A Jastrow factor for the transverse-field Ising model on a graph of six sites and seven bonds

Each site has a spin ½ with Pauli matrices X, Y, Z, and a string is a product of these. Enclose the lowest eigenvalue E₀ of
  (a) H = −Z₁Z₂ + Z₁Z₃ + Z₂Z₄ − Z₃Z₄ + Z₃Z₅ + Z₄Z₅ + Z₅Z₆ − 2X₁ − 2X₂ − 4X₃ − 4X₄ − 2X₅ − 5X₆
  (b) H = −3Z₁Z₂ − 3Z₁Z₃ − 3Z₂Z₄ − 4Z₃Z₄ − 4Z₃Z₅ − 4Z₄Z₅ − 4Z₅Z₆ − 2X₁ − 2X₂ − 3X₃ − 3X₄ − 4X₅ − 3X₆

Bounds are rounded outwards (lower ones down, upper ones up). Percentages come from the rounded numbers as printed.

(a) Call a bond broken if its ZZ term is positive, and let ψ be the product of a factor x for each broken bond. No off-diagonal element of H is positive, so the least value of Hψ/ψ is a lower bound (Barta). Flipping a spin multiplies ψ by x for each of its bonds that breaks, and by 1/x for each that heals. Divide the size of each ZZ coupling into shares for its first and second site. Then Hψ/ψ is a sum over sites of a field term, the coefficient of X times those factors, and a bond term, the shares of the broken bonds minus those of the others. Each site can be minimized separately. Take
bond | x | shares of its two sites
1–2 | 4/5 | 1/2, 1/2
1–3 | 4/5 | 1/4, 3/4
2–4 | 4/5 | 1/4, 3/4
3–4 | 7/8 | 1/2, 1/2
3–5 | 6/7 | 3/4, 1/4
4–5 | 6/7 | 3/4, 1/4
5–6 | 6/7 | 1/4, 3/4
Each line names a site's bonds, and gives its field term plus its bond term for every pattern, in binary order with 1 for broken (00, 01, 10, 11 for two bonds):
  sites 1 (1–2, 1–3) and 2 (1–2, 2–4), x = (4/5, 4/5), shares (1/2, 1/4): −32/25 − 3/4, −2 − 1/4, −2 + 1/4, −25/8 + 3/4; least −19/8
  sites 3 (1–3, 3–4, 3–5) and 4 (2–4, 3–4, 4–5), x = (4/5, 7/8, 6/7), shares (3/4, 1/2, 3/4): −12/5 − 2, −49/15 − 1/2, −768/245 − 1, −64/15 + 1/2, −15/4 − 1/2, −245/48 + 1, −240/49 + 1/2, −20/3 + 2; least −14/3
  site 5 (3–5, 4–5, 5–6), x = (6/7, 6/7, 6/7), shares (1/4, 1/4, 1/4): −432/343 − 3/4, −12/7 − 1/4, −12/7 − 1/4, −7/3 + 1/4, −12/7 − 1/4, −7/3 + 1/4, −7/3 + 1/4, −343/108 + 3/4; least −131/54
  site 6 (5–6), x = (6/7), shares (3/4): −30/7 − 3/4, −35/6 + 3/4; least −61/12
So E₀ ≥ −19/8 − 19/8 − 14/3 − 14/3 − 131/54 − 61/12 = −583/27 ≥ −21.5926.

For an upper bound, take these blocks side by side (unnormalized, with Z = 1 on ↑):
  4|↑↑⟩ + 3|↑↓⟩ + 3|↓↑⟩ + 4|↓↓⟩ on sites 1 and 2, with ⟨X₁⟩ = ⟨X₂⟩ = 24/25, ⟨Z₁⟩ = ⟨Z₂⟩ = 0, ⟨Z₁Z₂⟩ = 7/25
  3|↑↑↑⟩ + 4|↑↑↓⟩ + 3|↑↓↑⟩ + 3|↑↓↓⟩ + 3|↓↑↑⟩ + 3|↓↑↓⟩ + 4|↓↓↑⟩ + 3|↓↓↓⟩ on sites 3, 4 and 5, with ⟨X₃⟩ = ⟨X₄⟩ = ⟨X₅⟩ = 42/43, ⟨Z₃⟩ = ⟨Z₄⟩ = ⟨Z₅⟩ = 0, ⟨Z₃Z₄⟩ = 7/43, ⟨Z₃Z₅⟩ = ⟨Z₄Z₅⟩ = −7/43
  |↑⟩ + |↓⟩ on site 6, with ⟨X₆⟩ = 1, ⟨Z₆⟩ = 0
A term's mean is the product of its parts' means in the blocks. This gives ⟨H⟩ = −7/25 − 7/43 − 7/43 − 7/43 − 2·(24/25) − 2·(24/25) − 4·(42/43) − 4·(42/43) − 2·(42/43) − 5 ≤ −19.3758.

Hence −21.5926 ≤ E₀ ≤ −19.3758, a gap of 11% of the trial energy's depth below the spectrum's mean (at 0). Numerically (uncertified) E₀ ≈ −19.6553, so the lower bound has 87% of the slack.

(b) Take
bond | x | shares of its two sites
1–2 | 2/5 | 3/2, 3/2
1–3 | 2/3 | 2, 1
2–4 | 2/3 | 2, 1
3–4 | 3/5 | 2, 2
3–5 | 3/4 | 7/4, 9/4
4–5 | 3/4 | 3/2, 5/2
5–6 | 1/2 | 7/4, 9/4
The site terms are
  sites 1 (1–2, 1–3) and 2 (1–2, 2–4), x = (2/5, 2/3), shares (3/2, 2): −8/15 − 7/2, −6/5 + 1/2, −10/3 − 1/2, −15/2 + 7/2; least −121/30
  site 3 (1–3, 3–4, 3–5), x = (2/3, 3/5, 3/4), shares (1, 2, 7/4): −9/10 − 19/4, −8/5 − 5/4, −5/2 − 3/4, −40/9 + 11/4, −81/40 − 11/4, −18/5 + 3/4, −45/8 + 5/4, −10 + 19/4; least −113/20
  site 4 (2–4, 3–4, 4–5), x = (2/3, 3/5, 3/4), shares (1, 2, 3/2): −9/10 − 9/2, −8/5 − 3/2, −5/2 − 1/2, −40/9 + 5/2, −81/40 − 5/2, −18/5 + 1/2, −45/8 + 3/2, −10 + 9/2; least −11/2
  site 5 (3–5, 4–5, 5–6), x = (3/4, 3/4, 1/2), shares (9/4, 5/2, 7/4): −9/8 − 13/2, −9/2 − 3, −2 − 3/2, −8 + 2, −2 − 2, −8 + 3/2, −32/9 + 3, −128/9 + 13/2; least −139/18
  site 6 (5–6), x = (1/2), shares (9/4): −3/2 − 9/4, −6 + 9/4; least −15/4
So E₀ ≥ −121/30 − 121/30 − 113/20 − 11/2 − 139/18 − 15/4 = −1381/45 ≥ −30.6889.

For an upper bound, take these blocks side by side:
  |↑↓⟩ + |↓↑⟩ + 6|↓↓⟩ on sites 1 and 2, with ⟨X₁⟩ = ⟨X₂⟩ = 6/19, ⟨Z₁⟩ = ⟨Z₂⟩ = −18/19, ⟨Z₁Z₂⟩ = 17/19
  |↑↓⟩ + |↓↑⟩ + 7|↓↓⟩ on sites 3 and 4, with ⟨X₃⟩ = ⟨X₄⟩ = 14/51, ⟨Z₃⟩ = ⟨Z₄⟩ = −49/51, ⟨Z₃Z₄⟩ = 47/51
  |↑↑⟩ + |↑↓⟩ + 2|↓↑⟩ + 6|↓↓⟩ on sites 5 and 6, with ⟨X₅⟩ = 8/21, ⟨Z₅⟩ = −19/21, ⟨X₆⟩ = 13/21, ⟨Z₅Z₆⟩ = 16/21
This gives ⟨H⟩ = −3·(17/19) − 3·(−18/19)·(−49/51) − 3·(−18/19)·(−49/51) − 4·(47/51) − 4·(−49/51)·(−19/21) − 4·(−49/51)·(−19/21) − 4·(16/21) − 2·(6/19) − 2·(6/19) − 3·(14/51) − 3·(14/51) − 4·(8/21) − 3·(13/21) ≤ −28.1248.

Hence −30.6889 ≤ E₀ ≤ −28.1248, a gap of 9.1% of the trial energy's depth below the spectrum's mean (at 0). Numerically E₀ ≈ −28.3344, so the lower bound has 92% of the slack.